Sum-rule bounds on the polarizability of H₂CPH

H₂CPH has a symmetric H₂C–P unit in the yz plane, with z pointing from C to P, and H′ turned about z by τ from the +y side. It has C–H = 1.10 Å, C–P = 1.67 Å, P–H′ = 1.44 Å, ∠HCP = 122°, ∠CPH′ = 97° and τ = 0°. Ĥ is the Coulomb Hamiltonian of 8 electrons (16 more are frozen) in 8 orbitals: 8a′² 9a′² 10a′² 2a″² of Hartree–Fock (RHF) in aug-cc-pVDZ, and the 4 virtual combinations spanning their coupled response to an electric field along y. Its rounded integrals define a finite-basis problem, not the continuum one. Energies are in Eh, with totals counted from E(RHF) = −380.314 Eh. The Fock levels are 8a′ −0.611 (49% on C), 9a′ −0.523 (34% on C), 10a′ −0.397 (75% on P), 2a″ −0.362, v₁ 0.149, v₂ 0.225, v₃ 0.265 and v₄ 0.274. Percentages are uncertified weights of orbitals on sets of like atoms and, below, of vectors in excitations i → a of the RHF determinant (only the largest are listed).

ψ is the lowest of 924 ¹A′ states (in Cs). An excited state n, at ω above it, has strength s = |⟨n|Y|ψ⟩|², where Y sums the electrons' coordinates. Bound α_yy = 2Σs/ω in atomic units, from the sums m_k = Σsωᵏ, which are expectation values in ψ, and a sharp floor under ω. Bounds are rounded outwards. Widths are taken from the printed bounds; other table entries, intermediate steps and diagnostics use unrounded values.

Y takes ψ into 923 excited ¹A′ states, as 22% 10a′ → v₁, 20% 2a″ → v₄ and 13% 9a′ → v₂. The lowest (94% 10a′ → v₁) has ω ≥ Δ = 0.319. Both ψ and Δ come from an untimed diagonalization, and are then verified. The sums are m₀ = 8.49067, m₁ = 4.22261, m₂ = 2.16490 and m₃ = 1.14379. Putting every ω at Δ gives Unsöld's α_yy ≤ 2m₀/Δ = 16.981/0.319 ≈ 53.3. The mean is a₁ = m₁/m₀ = 0.49732, so by convexity α_yy ≥ 16.981/0.49732 ≈ 34.1. With the variance b₁² = m₂/m₀ − a₁² ≈ 0.00764, the worst case is a 2×2 matrix with elements a₁, b₁ and a* that has one level at Δ. That needs a* = 0.319 + 0.00764/(0.49732 − 0.319) ≈ 0.362, so α_yy ≤ 16.981/(0.49732 − 0.00764/0.3619) ≈ 35.7. From m₃ the true element is a₂ ≈ 0.5371, and 16.981/(0.49732 − 0.00764/0.5371) ≈ 35.15 is a lower bound again. In general the sums through m_2k fix k Lanczos steps, and α_yy = 2m₀/(a₁ − b₁²/(a₂ − b₂²/…)). As the derivatives of 1/ω alternate in sign, this is too low when cut off after a_k (Gauss), and too high when closed by the a* that puts a pole at Δ (Radau):
k | a_k | b_k | a* | α_yy ≥ | ≤ | width/middle
1 | 0.4973 | 0.08743 | 0.3619 | 34.1 | 35.7 | 4.6%
2 | 0.5371 | 0.3134 | 0.8797 | 35.15 | 35.43 | 0.79%
3 | 1.183 | 0.3626 | 0.7524 | 35.341 | 35.383 | 0.12%
4 | 1.171 | 0.5447 | 1.027 | 35.3661 | 35.3755 | 0.027%

The 4 steps take 4 ms. At k = 2, Gauss puts the rounded strengths 5.186 at 0.428 and 3.305 at 0.607, and Radau 1.314 at 0.319, 7.124 at 0.526 and 0.053 at 1.069. The uncertified spectrum's main lines are 1.03 at 0.319 (94% 10a′ → v₁), 1.62 at 0.468 (80% 10a′ → v₃) and 3.42 at 0.544 (44% 8a′ → v₁). Radau's pole at Δ gives 23% of its bound, and the real level 18% of α_yy. The upper side has 19% of the unrounded slack. The oscillator strengths sum to 2m₁ = 8.45, against 8 active electrons, and Kirkwood's continuum formula 4m₀²/8 = 36.05 is no lower bound here: it exceeds the upper one.

For comparison, coupled Hartree–Fock with all electrons and all of aug-cc-pVDZ gives α_yy = 37.3 (uncertified). At a frequency ν < 0.319, 2/ω becomes 1/(ω − ν) + 1/(ω + ν). At k = 4, the ν² coefficient of α_yy lies in [174.5, 175.7], and α_yy(ν) in:
ν | k = 1 | k = 2 | k = 4
0.096 | [35.4, 37.6] | [36.71, 37.19] | [37.069, 37.094]
0.19 | [39.9, 45.0] | [42.3, 44.1] | [43.50, 43.69]
0.29 | [51.7, 95.1] | [59.0, 86.6] | [71.2, 81.3]

Changing C–P from 1.67 Å, with new orbitals:
C–P | Δ | m₀ | a₁ | b₁ | α_yy at k = 1 | at k = 4
1.50 Å | 0.307 | 8.285 | 0.4991 | 0.0942 | [33.2, 35.0] | [34.630, 34.644]
2.00 Å | 0.329 | 8.859 | 0.4932 | 0.0836 | [35.9, 37.4] | [37.0408, 37.0480]
2.30 Å | 0.330 | 9.125 | 0.4856 | 0.0863 | [37.5, 39.2] | [38.8017, 38.8077]
2.70 Å | 0.336 | 9.336 | 0.4770 | 0.0833 | [39.1, 40.7] | [40.2710, 40.2746]

So α_yy rises at each step from 1.50 Å to 2.70 Å.